Testing 17 moments of five fermion modes

The c are fermion operators, and n = c†c. Does any state have these means?
  (a) ⟨n₂⟩ = 0.45, ⟨n₃⟩ = 0.55, ⟨n₄⟩ = 0.7, ⟨n₁n₂⟩ = 0.2, ⟨n₁n₄⟩ = 0.7, ⟨n₂n₃⟩ = 0.25, ⟨n₂n₄⟩ = 0.15, ⟨n₂n₅⟩ = 0.1, ⟨n₃n₄⟩ = 0.15, ⟨n₃n₅⟩ = 0.25, ⟨n₄n₅⟩ = 0.5, ⟨c†₃c₄⟩ = 0.5, ⟨n₄c†₂c₃⟩ = 0, ⟨n₅c†₃c₄⟩ = 0.2, ⟨c†₁c†₃c₅c₂⟩ = 0.3, ⟨c†₁c†₄c₅c₂⟩ = −0.1, ⟨c†₁c†₄c₅c₃⟩ = −0.5
  (b) ⟨n₂⟩ = 0.22, ⟨n₃⟩ = 0.52, ⟨n₄⟩ = 0.12, ⟨n₁n₂⟩ = 0.02, ⟨n₁n₄⟩ = 0.08, ⟨n₂n₃⟩ = 0, ⟨n₂n₄⟩ = 0.02, ⟨n₂n₅⟩ = 0.18, ⟨n₃n₄⟩ = 0.02, ⟨n₃n₅⟩ = 0.18, ⟨n₄n₅⟩ = 0, ⟨c†₃c₄⟩ = 0.04, ⟨n₄c†₂c₃⟩ = −0.02, ⟨n₅c†₃c₄⟩ = 0, ⟨c†₁c†₃c₅c₂⟩ = 0.24, ⟨c†₁c†₄c₅c₂⟩ = −0.12, ⟨c†₁c†₄c₅c₃⟩ = −0.12
  (c) ⟨n₂⟩ = 0.12, ⟨n₃⟩ = 0.68, ⟨n₄⟩ = 0.16, ⟨n₁n₂⟩ = 0.04, ⟨n₁n₄⟩ = 0, ⟨n₂n₃⟩ = 0.1, ⟨n₂n₄⟩ = 0.04, ⟨n₂n₅⟩ = 0.04, ⟨n₃n₄⟩ = 0.16, ⟨n₃n₅⟩ = 0.36, ⟨n₄n₅⟩ = 0.16, ⟨c†₃c₄⟩ = −0.24, ⟨n₄c†₂c₃⟩ = −0.08, ⟨n₅c†₃c₄⟩ = −0.44, ⟨c†₁c†₃c₅c₂⟩ = 0.08, ⟨c†₁c†₄c₅c₂⟩ = 0, ⟨c†₁c†₄c₅c₃⟩ = 0
  (d) ⟨n₂⟩ = 0.6, ⟨n₃⟩ = 0.48, ⟨n₄⟩ = 0.76, ⟨n₁n₂⟩ = 0.16, ⟨n₁n₄⟩ = 0.2, ⟨n₂n₃⟩ = 0.24, ⟨n₂n₄⟩ = 0.3, ⟨n₂n₅⟩ = 0.4, ⟨n₃n₄⟩ = 0.44, ⟨n₃n₅⟩ = 0.24, ⟨n₄n₅⟩ = 0.68, ⟨c†₃c₄⟩ = −0.04, ⟨n₄c†₂c₃⟩ = −0.34, ⟨n₅c†₃c₄⟩ = 0.16, ⟨c†₁c†₃c₅c₂⟩ = 0.12, ⟨c†₁c†₄c₅c₂⟩ = 0.24, ⟨c†₁c†₄c₅c₃⟩ = 0

(a) For A = x₁·c†₂c₄c₁ + x₂·c†₂c₅c₃ + x₃·c†₃c₅c₄ + x₄·n₄c₅ with real x, every state has ⟨A†A + AA†⟩ = xᵀMx ≥ 0 (the T2 condition). Here Mᵢⱼ is the real part of ⟨Oᵢ†Oⱼ + OⱼOᵢ†⟩, for the operators O in A. The given means are real, so the adjoint of each operator has the same mean:
  M₁₁ = ⟨n₂⟩ − ⟨n₁n₂⟩ + ⟨n₁n₄⟩ − ⟨n₂n₄⟩; M₁₂ = ⟨c†₁c†₄c₅c₃⟩; M₁₃ = −⟨c†₁c†₃c₅c₂⟩; M₁₄ = ⟨c†₁c†₄c₅c₂⟩
  M₂₂ = ⟨n₂⟩ − ⟨n₂n₃⟩ − ⟨n₂n₅⟩ + ⟨n₃n₅⟩; M₂₃ = 0; M₂₄ = −⟨n₄c†₂c₃⟩
  M₃₃ = ⟨n₃⟩ − ⟨n₃n₄⟩ − ⟨n₃n₅⟩ + ⟨n₄n₅⟩; M₃₄ = −⟨c†₃c₄⟩ + ⟨n₅c†₃c₄⟩
  M₄₄ = ⟨n₄⟩
With the given numbers, M = [[0.8, −0.5, −0.3, −0.1], [−0.5, 0.35, 0, 0], [−0.3, 0, 0.65, −0.3], [−0.1, 0, −0.3, 0.7]]. No principal 2 × 2 minor is negative. Completing squares,
  20xᵀMx = (1/7)(−10x₁ + 7x₂)² + (1/21)(6x₁ − 21x₃ − 7x₄)² + (1/105)(−39x₃ + 35x₄)² − (787/35)x₃².

The squared forms are independent, so a negative coefficient makes xᵀMx negative for some x, and no state has these means. For example, A = n₄c₅ + 2c†₂c₄c₁ + 2c†₂c₅c₃ + c†₃c₅c₄ demands 8⟨n₂⟩ + ⟨n₃⟩ + ⟨n₄⟩ − 2⟨c†₃c₄⟩ − 4⟨n₁n₂⟩ + 4⟨n₁n₄⟩ − 4⟨n₂n₃⟩ − 4⟨n₂n₄⟩ − 4⟨n₂n₅⟩ − ⟨n₃n₄⟩ + 3⟨n₃n₅⟩ + ⟨n₄n₅⟩ − 4⟨n₄c†₂c₃⟩ + 2⟨n₅c†₃c₄⟩ − 4⟨c†₁c†₃c₅c₂⟩ + 4⟨c†₁c†₄c₅c₂⟩ + 8⟨c†₁c†₄c₅c₃⟩ ≥ 0, but 8·0.45 + 0.55 + 0.7 − 2·0.5 − 4·0.2 + 4·0.7 − 4·0.25 − 4·0.15 − 4·0.1 − 0.15 + 3·0.25 + 0.5 + 2·0.2 − 4·0.3 + 4·(−0.1) + 8·(−0.5) = −0.25.

(b) With the given numbers, M = [[0.26, −0.12, −0.24, −0.12], [−0.12, 0.22, 0, 0.02], [−0.24, 0, 0.32, −0.04], [−0.12, 0.02, −0.04, 0.12]]. Completing squares,
  50xᵀMx = (1/4)(−6x₁ + 8x₃ − x₄)² + (1/16)(8x₁ − 12x₂ − 15x₄)² + (1/32)(8x₂ − 41x₄)² − (1947/32)x₄².

No state has these means: A = n₄c₅ + c†₂c₄c₁ + c†₃c₅c₄ demands ⟨n₂⟩ + ⟨n₃⟩ + ⟨n₄⟩ − 2⟨c†₃c₄⟩ − ⟨n₁n₂⟩ + ⟨n₁n₄⟩ − ⟨n₂n₄⟩ − ⟨n₃n₄⟩ − ⟨n₃n₅⟩ + ⟨n₄n₅⟩ + 2⟨n₅c†₃c₄⟩ − 2⟨c†₁c†₃c₅c₂⟩ + 2⟨c†₁c†₄c₅c₂⟩ ≥ 0, but 0.22 + 0.52 + 0.12 − 2·0.04 − 0.02 + 0.08 − 0.02 − 0.02 − 0.18 − 2·0.24 + 2·(−0.12) = −0.1.

(c) With the given numbers, M = [[0.04, 0, −0.08, 0], [0, 0.34, 0, 0.08], [−0.08, 0, 0.32, −0.2], [0, 0.08, −0.2, 0.16]]. Completing squares,
  50xᵀMx = 2(x₁ − 2x₃)² + (1/2)(4x₃ − 5x₄)² + (1/17)(17x₂ + 4x₄)² − (185/34)x₄².

No state has these means: A = n₄c₅ + c†₂c₄c₁ + c†₃c₅c₄ demands ⟨n₂⟩ + ⟨n₃⟩ + ⟨n₄⟩ − 2⟨c†₃c₄⟩ − ⟨n₁n₂⟩ + ⟨n₁n₄⟩ − ⟨n₂n₄⟩ − ⟨n₃n₄⟩ − ⟨n₃n₅⟩ + ⟨n₄n₅⟩ + 2⟨n₅c†₃c₄⟩ − 2⟨c†₁c†₃c₅c₂⟩ + 2⟨c†₁c†₄c₅c₂⟩ ≥ 0, but 0.12 + 0.68 + 0.16 − 2·(−0.24) − 0.04 − 0.04 − 0.16 − 0.36 + 0.16 + 2·(−0.44) − 2·0.08 = −0.04.

(d) With the given numbers, M = [[0.34, 0, −0.12, 0.24], [0, 0.2, 0, 0.34], [−0.12, 0, 0.48, 0.2], [0.24, 0.34, 0.2, 0.76]]. Completing squares,
  50xᵀMx = (1/10)(10x₂ + 17x₄)² + (1/6)(−3x₁ + 12x₃ + 5x₄)² + (1/62)(31x₁ + 29x₄)² − (8027/930)x₄².

No state has these means: A = −n₄c₅ + c†₂c₄c₁ + 2c†₂c₅c₃ + c†₃c₅c₄ demands 5⟨n₂⟩ + ⟨n₃⟩ + ⟨n₄⟩ + 2⟨c†₃c₄⟩ − ⟨n₁n₂⟩ + ⟨n₁n₄⟩ − 4⟨n₂n₃⟩ − ⟨n₂n₄⟩ − 4⟨n₂n₅⟩ − ⟨n₃n₄⟩ + 3⟨n₃n₅⟩ + ⟨n₄n₅⟩ + 4⟨n₄c†₂c₃⟩ − 2⟨n₅c†₃c₄⟩ − 2⟨c†₁c†₃c₅c₂⟩ − 2⟨c†₁c†₄c₅c₂⟩ + 4⟨c†₁c†₄c₅c₃⟩ ≥ 0, but 5·0.6 + 0.48 + 0.76 + 2·(−0.04) − 0.16 + 0.2 − 4·0.24 − 0.3 − 4·0.4 − 0.44 + 3·0.24 + 0.68 + 4·(−0.34) − 2·0.16 − 2·0.12 − 2·0.24 = −0.1.